A donor with 37 nuclei, in a field

An electron spin 1/2 has H = 60 Sᶻ + Σ A S·I (model values, MHz) with 1 × ³¹P (I = 1/2, A = 50), 2 × ²⁹Si (I = 1/2, A = 30), 4 × ²⁹Si (I = 1/2, A = 24), 6 × ²⁹Si (I = 1/2, A = 3) and 24 × ²⁹Si (I = 1/2, A = 1). Bound the lowest energy E at M = Sᶻ + Σ Iᶻ = −13, 0 and 13.

Bounds are rounded outwards (lower ones down, upper ones up), and the pieces' minima and the coefficients in Hψ/ψ are rounded down. Gains and percentages come from the printed bounds.

A star of bonds has no sign problem, so by Perron–Frobenius each group's total spin K is maximal in the lowest state, K = (1/2, 1, 2, 3, 12). Give each a piece A S·K + βSᶻ − μm, with m = Sᶻ + Kᶻ. These sum to H − μM if Σβ = 60 + 4μ, and then E ≥ μM + the sum of their minima. Their lower Breit–Rabi levels are −A/4 − μm − ½√(A²(K+½)² + 2Aβm + β²), or AK/2 ± β/2 − μm in the stretched states m = ±(K+½). With μ = 0, β = (40, 18, 2, 0, 0) gives E ≥ −44.516 − 34.375 − 36.611 − 6.000 − 6.500 = −128.002 at every M.

Barta's bound is E ≥ min Hψ/ψ for any ψ > 0, with the off-diagonal elements made negative. View a group as 2K qubits with n up, and take ψ = Π zⁿ. To the diagonal energy, flip-flops add −Σ|A|z(2K − n)/2 with the electron up, and −Σ|A|n/(2z) with it down.

M = −13. The basis state Sᶻ = −1/2, Kᶻ = (1/2, 1, 1, −3, −12) gives E ≤ −(60 + 50×1/2 + 30×1 + 24×1 − 3×3 − 1×12)/2 = −59. With μ = −2 the minima are:
  A = 50, β = 14, at m = 0: −12.5 − ½√(50² + 14²) ≥ −38.462
  A = 30, β = 6, at m = −1/2: −7.5 − 1 − ½√(45² − 180 + 6²) ≥ −30.186
  A = 24, β = 10, at m = −1/2: −6 − 1 − ½√(60² − 240 + 10²) ≥ −36.411
  A = 3, β = 9, at m = −5/2: −0.75 − 5 − ½√(10.5² − 135 + 9²) ≥ −9.500
  A = 1, β = 13, at m = −23/2: −0.25 − 23 − ½√(12.5² − 299 + 13²) ≥ −25.812
So E ≥ −38.462 − 30.186 − 36.411 − 9.500 − 25.812 + 26 = −114.371. With z = (1.2, 1.2, 1, 0.067, 0.021), Hψ/ψ is at least:
  electron up, Σn = 5: −146.855 + 55n₁ + 33n₂ + 24n₃ + 1.6n₄ + 0.51n₅, least at (0, 0, 0, 0, 5): −144.305
  electron down, Σn = 6: 32 − 45.834n₁ − 27.5n₂ − 24n₃ − 23.889n₄ − 24.31n₅, least at (1, 2, 0, 0, 3): −141.764
So E ≥ −144.305 by Barta. Diagonalizing 181 states certifies [−80.025, −80.024], with ⟨Kᶻ⟩ ≈ (0.33, 0.64, 1.15, −2.85, −11.95).

M = 0. The basis state Sᶻ = −1/2, Kᶻ = (1/2, 1, 2, 3, −6) gives E ≤ −(60 + 50×1/2 + 30×1 + 24×2 + 3×3 − 1×6)/2 = −83. With μ = −0.4 the minima are:
  A = 50, β = 31, at m = 0: −12.5 − ½√(50² + 31²) ≥ −41.916
  A = 30, β = 11.4, at m = 1/2: −7.5 + 0.2 − ½√(45² + 342 + 11.4²) ≥ −32.285
  A = 24, β = 2, at m = −1/2: −6 − 0.2 − ½√(60² − 48 + 2²) ≥ −36.017
  A = 3, β = 3, at m = 1/2: −0.75 + 0.2 − ½√(10.5² + 9 + 3²) ≥ −6.213
  A = 1, β = 11, at m = −9/2: −0.25 − 1.8 − ½√(12.5² − 99 + 11²) ≥ −8.726
So E ≥ −41.916 − 32.285 − 36.017 − 6.213 − 8.726 = −125.157. With z = (1.3, 1.3, 1.3, 1.3, 1.3), Hψ/ψ is at least:
  electron up, Σn = 18: −193.2 + 57.5n₁ + 34.5n₂ + 27.6n₃ + 3.45n₄ + 1.15n₅, least at (0, 0, 0, 0, 18): −172.5
  electron down, Σn = 19: 32 − 44.231n₁ − 26.539n₂ − 21.231n₃ − 2.654n₄ − 0.885n₅, least at (1, 2, 4, 6, 6): −171.467
So E ≥ −172.5 by Barta. Diagonalizing 420 states certifies [−94.066, −94.065], with ⟨Kᶻ⟩ ≈ (0.46, 0.95, 1.92, 2.80, −5.71).

M = 13. The basis state Sᶻ = −1/2, Kᶻ = (1/2, 1, 2, 3, 7) gives E ≤ −(60 + 50×1/2 + 30×1 + 24×2 + 3×3 + 1×7)/2 = −89.5. With μ = 0 the minima are:
  A = 50, β = 40, at m = 0: −12.5 − ½√(50² + 40²) ≥ −44.516
  A = 30, β = 18, at m = 1/2: −7.5 − ½√(45² + 540 + 18²) ≥ −34.375
  A = 24, β = 2, at m = 3/2: −6 − ½√(60² + 144 + 2²) ≥ −36.611
  A = 3, β = 0, at m = −5/2: −0.75 − ½√(10.5² + 0²) ≥ −6.000
  A = 1, β = 0, at m = −23/2: −0.25 − ½√(12.5² + 0²) ≥ −6.500
So E ≥ −44.516 − 34.375 − 36.611 − 6.000 − 6.500 = −128.002. With z = (1.57, 1.57, 1.83, 21.6, 66.9), Hψ/ψ is at least:
  electron up, Σn = 31: −1203.39 + 64.25n₁ + 38.55n₂ + 33.96n₃ + 33.9n₄ + 33.95n₅, least at (0, 0, 1, 6, 24): −151.23
  electron down, Σn = 32: 32 − 40.924n₁ − 24.555n₂ − 18.558n₃ − 1.57n₄ − 0.508n₅, least at (1, 2, 4, 6, 19): −151.338
So E ≥ −151.338 by Barta. Diagonalizing 181 states certifies [−99.620, −99.619], with ⟨Kᶻ⟩ ≈ (0.47, 0.97, 1.96, 2.93, 7.11).

Each bound's distance from the upper end of E's enclosure, relative to that end's gain below the basis state. The last two bounds optimize a log ψ that is quadratic in the n's:
M | gain | pieces | Barta | quadratic, lower | quadratic, upper
−13 | 21.024 | 163% | 306% | −81.24 (5.8%) | −79.997 (0.13%)
0 | 11.065 | 281% | 709% | −97.85 (34%) | −94.020 (0.41%)
13 | 10.119 | 280% | 511% | −102.08 (24%) | −99.608 (0.11%)